The mixture A₃BC in a three-dimensional trap, with Gaussian forces

Three bosons A of mass 1, one particle B of mass 1 and one particle C of mass 3 move in ℝ³, each with p²/2m + ½mx² (ħ = ω = 1). A pair at distance r has V = 0 for AA, V = −3 exp(−r²) for AB, V = exp(−r²) for AC and V = −2 exp(−r²) for BC. E is the ground-state energy.

Bounds, including those on the pairs' levels, are rounded outwards (lower ones down, upper ones up). The gap and percentages come from the printed numbers.

The total mass is 3 + 1 + 3 = 7. Post's identity makes H − 3/2 a sum of pair terms ½wp² + ½kr² + V, with k = mm′/7 and w = (m + m′)²/(7mm′). Bazley's projection certifies their levels.
pair | number | k | w | √(wk) | first order | level ≥
AA | 3 | 1/7 | 4/7 | 0.2857 | 0.4286 + 0 | 0.4285
AB | 3 | 1/7 | 4/7 | 0.2857 | 0.4286 − 0.5774 | −0.7422
AC | 3 | 3/7 | 16/21 | 0.5714 | 0.8571 + 0.2806 | 1.0969
BC | 1 | 3/7 | 16/21 | 0.5714 | 0.8571 − 0.5611 | 0.1230
So E ≥ 1.5 + 3 × 0.4285 − 3 × 0.7422 + 3 × 1.0969 + 0.1230 = 3.9726.

The internal kinetic energy of A₃ can be reshared, since any normalized mix of pᵢ − P/N, pⱼ − P′/N′ and two species' relative momentum is conjugate to r, with P and P′ their total momenta. A share s from N bosons of total mass M gives like pairs w = 4s/M, and n unlike pairs √w = Σ√(s(N − 1)²/Mn) + √((M + M′)²/7MM′n). A gives 0.23 (was 3/7) to AA, 0.65 (was 1/7) to AB and 0.12 (was 3/7) to AC (0.31 s to optimize).
pair | w, rounded down | √(wk) | first order | level ≥
AA | 0.23 × 4/3 ≥ 0.30666 | 0.2093 | 0.3140 + 0 | 0.3139
AB | [√(0.65 × 4/9) + √(16/63)]² ≥ 1.0845 | 0.3936 | 0.5904 − 0.4122 | −0.1882
AC | [√(0.12 × 4/9) + √(4/21)]² ≥ 0.44539 | 0.4368998 | 0.6553 + 0.3485 | 0.9422
BC | 16/21 ≥ 0.76190 | 0.5714 | 0.8571 − 0.5611 | 0.1230
Now E ≥ 1.5 + 3 × 0.3139 − 3 × 0.1882 + 3 × 0.9422 + 0.1230 = 4.8267.

From above take exp(−½Σar²), with a = 0.18 for AA, 0.42 for AB, 0.34 for AC and 0.7 for BC. A pair has ⟨r²⟩ = (3/2)R and ⟨exp(−r²)⟩ = (1 + R)^(−3/2), where R is its resistance in a network of conductances a. Modes within A have stiffness 3 × 0.18 + 1 × 0.42 + 1 × 0.34 = 1.3. Energies are rounded up.
pair | R | (3/4)a(1/m + 1/m′) | (3/4)kR | ⟨V⟩ | all such pairs
AA | 2/1.3 ≈ 1.5385 | 0.2700 | 0.1649 | 0 | 1.3047
AB | (2/3)/1.3 + 1/1.675 ≈ 1.1098 | 0.6300 | 0.1190 | −0.9789 | −0.6897
AC | (2/3)/1.3 + 1/1.470 ≈ 1.193 | 0.3400 | 0.3835 | 0.3080 | 3.0945
BC | 1/1.26368 ≈ 0.79134 | 0.7000 | 0.2544 | −0.8341 | 0.1203
With the centre of mass, E ≤ 5.3298.

So 4.8267 ≤ E ≤ 5.3298. The gap 0.5031 is 11% of the trial state's Σ|⟨V⟩| = 4.69, and resharing closed 63% of Post's. Gaussians of the unrounded widths overshoot the reshared levels by totals of 0.0015 for AA, 0.1836 for AB, 0.0878 for AC and 0.0194 for BC, leaving 0.2108 for the trial state's extra kinetic energy and rounding. Attraction wins, as E is below the free 7.5.

Changing only AB gives:
V for AB | A's share to AB | Post | reshared | upper
3 exp(−r²) | 0.11 | 8.290 | 8.308 | 9.082
−1.5 exp(−r²) | 0.43 | 6.144 | 6.386 | 6.631
−6 exp(−r²) | 0.857 | −1.610 | 0.715 | 1.797